Ground state of 19 particles with the Coulomb repulsion 1/r in a 2D quartic trap

19 identical classical particles move in 2 dimensions, each with the energy U = ρ⁴/4 at distance ρ from the centre. Each of the 171 pairs adds v = 1/r, with r the straight-line distance. Enclose the lowest energy E₀ over all configurations.

Bounds, including the cost of any other n, are rounded outwards (lower ones down, upper ones up). Gaps come from the printed bounds.

The tangent in r² at r = 2.09 gives v ≥ 0.7177 − 0.054769r² (rounded outwards). As Σ_pairs r² ≤ 19 Σρ², each particle is left with U − 1.040611ρ² ≥ −1.0829, and E₀ ≥ 102.1. A regular 19-gon at ρ = 1.56 has the distances 0.514, 1.013, 1.485, 1.916, 2.295, 2.612, 2.857, 3.025, 3.109. Unrounded, they give v = 1.947, 0.9871, 0.6734, 0.5218, 0.4356, 0.3829, 0.3500, 0.3306, 0.3216, with U = 1.4806, so E₀ ≤ 141.19.

The best of 600 numerical descents (no symmetry), with its particles grouped by ρ, and with distances and energies from the unrounded positions:
particles | ρ | azimuths φ (°) | nearest r | ΣU | Σv within
6 | 0.878 | 29 89 149 209 269 329 | 0.82 to 0.85 | 0.891 | 12.488
13 | 1.65 to 1.7 | 0 28 56 83 111 138 166 194 222 249 277 304 332 | 0.78 to 0.8 | 25.612 | 43.176
Pairs between rows add 50.348. The total, verified and rounded up, gives E₀ ≤ 132.515.

Let K(x, x′) = Σ_m K_m(ρ, ρ′) cos m(φ − φ′). If each K_m is a positive semidefinite form in a few functions of ρ, then Σ_ij K, with i = j included, is a sum of squares. Subtracting it and sharing the one-body terms among the pairs gives E₀ ≥ 171 min [v − 2K(x, x′) + W(x) + W(x′)] with W = [U − K(x, x)]/18. With functions adapted to the trial configuration above, a semidefinite program picks K at sampled positions, and the minimum is then bounded rigorously on small cells, and far out by the growth of U. Its dual, the relaxed optimum, is a pair distribution that no configuration need have. The table gives its (uncertified) particle count and mean ρ in zones cut midway between the rows above. Gaps are relative to 19a|v′(a)| = 23.9, with a = 0.795 the median nearest distance.
functions for m = 0, 1, … | relaxed optimum | lower bound | gap | seconds
3 2 1 1 | 1.08 at 0.38, 17.92 at 1.53 | 121.7 | 45% | 6.4
4 2 2 2 1 1 1 | 2.22 at 0.5, 16.78 at 1.53 | 128.00 | 19% | 7.8
5 4 3 3 3 2 2 1 1 1 | 5.01 at 0.81, 13.99 at 1.65 | 131.852 | 2.8% | 10
7 6 5 5 4 4 3 3 3 2 2 1 1 1 1 | 5.78 at 0.86, 13.22 at 1.67 | 132.468 | 0.20% | 18
9 8 7 7 6 6 6 5 5 4 4 4 3 3 2 2 2 1 1 1 1 | 5.84 at 0.87, 13.16 at 1.67 | 132.485 | 0.13% | 35

A harmonic costs nothing on a thin ring where its own sum vanishes. On the trial's largest row, the unrounded angles give Σ_ij cos m(φ − φ′) = 2×10⁻⁵, 5×10⁻⁹, 0, 0, 1×10⁻⁷, 0.04, 0.05, 3×10⁻⁷, 2×10⁻⁹, 0, 3×10⁻⁷, 0.003, 168.63, 0.002 for m = 1 to 14. Most of the best kernel's gap of 0.030 is lost in passing from sampled positions to whole cells.

The number n of particles with ρ < 1.25 is 6 in the trial and 5.84 in the best kernel's relaxed optimum. Once n is fixed, pairs with two, one or no particles there can have separate minima. For n = 6 a new kernel gives 15 × 0.783116 + 78 × 0.775042 + 78 × 0.77303 ≥ 132.496. One more kernel is made for n = 0 to 5 together and one for n = 7 to 19 together (88 s in all), and each n takes the best bound from any kernel, the earlier ones included:
n | E, at least
0 to 3 | 132.847
4 | 132.708
5 | 132.560
6 | 132.496
7 | 132.618
8 | 132.760
9 to 19 | 132.902
Every ground state thus has n = 6, and any other n costs at least 0.045 more. In all, 132.496 ≤ E₀ ≤ 132.515, a gap of 0.079% against the tangent's 127%.